Partition function of an Ising antiferromagnet on a Möbius ladder of 8 rungs

Spins σ = ±1 on sites a to p have H = −ΣJσσ′ over 24 bonds.
J = −1: ap, bc, bj, cd, ck, de, ef, em, fg, fn, gh, hi, hp, ij, jk, kl, lm, no, op
J = −2: ab, ai, dl, go, mn
Bound ln Z at kT = 2.

Bounds are rounded outwards (lower ones down, upper ones up), and the gaps between them come from the printed numbers.

As a trial state, keep only the tree ab, ai, bj, ck, de, dl, em, fg, fn, go, hi, hp, kl, mn, op. Correlations multiply along it, with t₁ = tanh(1/2) = 0.4621 and t₂ = tanh(1) = 0.7616, so the other bonds' J⟨σσ⟩ are: ap via ih, t₁²t₂; bc via aihpogfnmedlk, −t₁⁹t₂⁵; cd via kl, t₁²t₂; ef via mn, t₁²t₂; gh via op, t₁²t₂; ij via ab, t₁t₂²; jk via baihpogfnmedl, −t₁⁹t₂⁵; lm via de, t₁²t₂; no via fg, t₁²t₂. Gibbs–Bogoliubov adds (6t₁²t₂ + t₁t₂² − 2t₁⁹t₂⁵)/T to 16 ln 2 + 5 ln cosh(1) + 10 ln cosh(1/2), so ln Z ≥ 15.082. Retuning the tree's correlations gives 15.550, with fn moving most, to −0.81.

If a random tree contains each bond with probability ρ, then H is the mean of tree models with couplings J/ρ, and convexity bounds ln Z from above. With the two trees
ab, ai, ap, bc, bj, cd, ck, dl, ef, em, fg, gh, go, mn, op
ab, ai, ck, de, dl, fn, go, hi, hp, ij, jk, kl, lm, mn, no
equally likely, ln Z ≤ 16 ln 2 + 14 ln cosh(1) + ln cosh(1/2) ≤ 17.284. Weighting all spanning trees by Π|J| makes ρ = |J| times the effective resistance: it runs from about 0.53 on bj to about 0.78 on mn. The unrounded values give 17.368.

Any n sites can hold Σρ ≤ n − 1, and within that limit the best ρ evens out |J|/ρ. Taking the densest part each time, and then contracting it, gives the bonds among a, b, i, j, with Σ|J| = 6 for three tree bonds; then dl, with Σ|J| = 2 for one tree bond; then mn, with Σ|J| = 2 for one tree bond; then go, with Σ|J| = 2 for one tree bond; then the rest, with Σ|J| = 17 for nine tree bonds. So ln Z ≤ 16 ln 2 + 6 ln cosh(1) + 9 ln cosh(17/18) ≤ 17.223, whatever the signs.

Splitting Z by the relative signs of some spins merges them into one, which feels the sum of their fields. Each line bounds one branch's ln Z with its own best ρ, after any constant ΣJσσ′/T among the merged spins.
c = j: field −2b − d − i − 2k; 15 ln 2 + 3 ln cosh(7/6) + 11 ln cosh(1) ≤ 16.8671
c = −j: field −d + i; 15 ln 2 + 5 ln cosh(1) + 8 ln cosh(7/8) + ln cosh(1/2) ≤ 15.4229
c = j = a: field −4b − d − 3i − 2k − p; 14 ln 2 + ln cosh(2) + ln cosh(3/2) + 11 ln cosh(1) ≤ 16.6561
c = j = −a: field −d + i − 2k + p; 14 ln 2 + 5 ln cosh(1) + 7 ln cosh(13/14) ≤ 14.5365
c = −j = a: field −2b − d − i − p; 14 ln 2 + 4 ln cosh(1) + 8 ln cosh(7/8) + ln cosh(1/2) ≤ 14.2960
c = −j = −a: field 2b − d + 3i + p; 14 ln 2 + ln cosh(3/2) + 4 ln cosh(1) + 7 ln cosh(13/14) + ln cosh(1/2) ≤ 15.0782
c = j = a = h: field −4b − d − g − 4i − 2k − 2p; 13 ln 2 + 2 ln cosh(2) + 10 ln cosh(21/20) ≤ 16.385
c = j = a = −h: field −4b − d + g − 2i − 2k; 13 ln 2 + ln cosh(2) + 10 ln cosh(1) + ln cosh(1/2) ≤ 14.794
c = j = −a = h: field −d − g − 2k; 13 ln 2 + 9 ln cosh(1) + ln cosh(1/2) ≤ 13.036
c = j = −a = −h: field −d + g + 2i − 2k + 2p; 13 ln 2 + 10 ln cosh(21/20) + ln cosh(1) ≤ 14.169
c = −j = a = h: field −2b − d − g − 2i − 2p; 13 ln 2 + 11 ln cosh(1) + ln cosh(1/2) ≤ 13.903
c = −j = a = −h: field −2b − d + g; 13 ln 2 + 4 ln cosh(1) + 5 ln cosh(9/10) + 2 ln cosh(1/2) ≤ 12.786
c = −j = −a = h: field 2b − d − g + 2i; 13 ln 2 + 5 ln cosh(1) + 5 ln cosh(9/10) + 2 ln cosh(1/2) ≤ 13.220
c = −j = −a = −h: field 2b − d + g + 4i + 2p; 13 ln 2 + ln cosh(2) + 10 ln cosh(1) + ln cosh(1/2) ≤ 14.794
The table sums Z over these branches and those of further splits, giving each its own retuned tree for the lower bound. The spins are picked greedily for the upper bound, in an untimed search. Gaps are relative to ln Z − 16 ln 2, which by enumeration is 5.090.
spins merged | ln Z ≥ | ln Z ≤ | gap | time
cj | 15.663 | 17.079 | 28% | 0.2 s
cja | 15.626 | 17.008 | 27% | 0.3 s
cjah | 15.843 | 16.919 | 21% | 0.4 s
cjaho | 15.937 | 16.857 | 18% | 0.9 s
cjahof | 16.053 | 16.774 | 14% | 1 s
cjahofe | 16.109 | 16.530 | 8.3% | 2 s
cjahofel | 16.150 | 16.356 | 4.0% | 1 s

Of eight rings of 4 bonds, none is frustrated. Enumeration gives the levels −25 (×12), −23 (×18), −21 (×22), −19 (×84), … and ln Z = 16.180. Bethe's choice ρ = 1 gives 15.541, which the bounds already show to be too low. At other temperatures, without branching, ln Z is bounded as follows.
T | tree ≥ | exact | reweighted ≤
8 | 11.32 | 11.40 | 11.53
4 | 12.06 | 12.34 | 12.78
1 | 26.83 | 27.72 | 30.01
1/2 | 51.40 | 52.51 | 58.70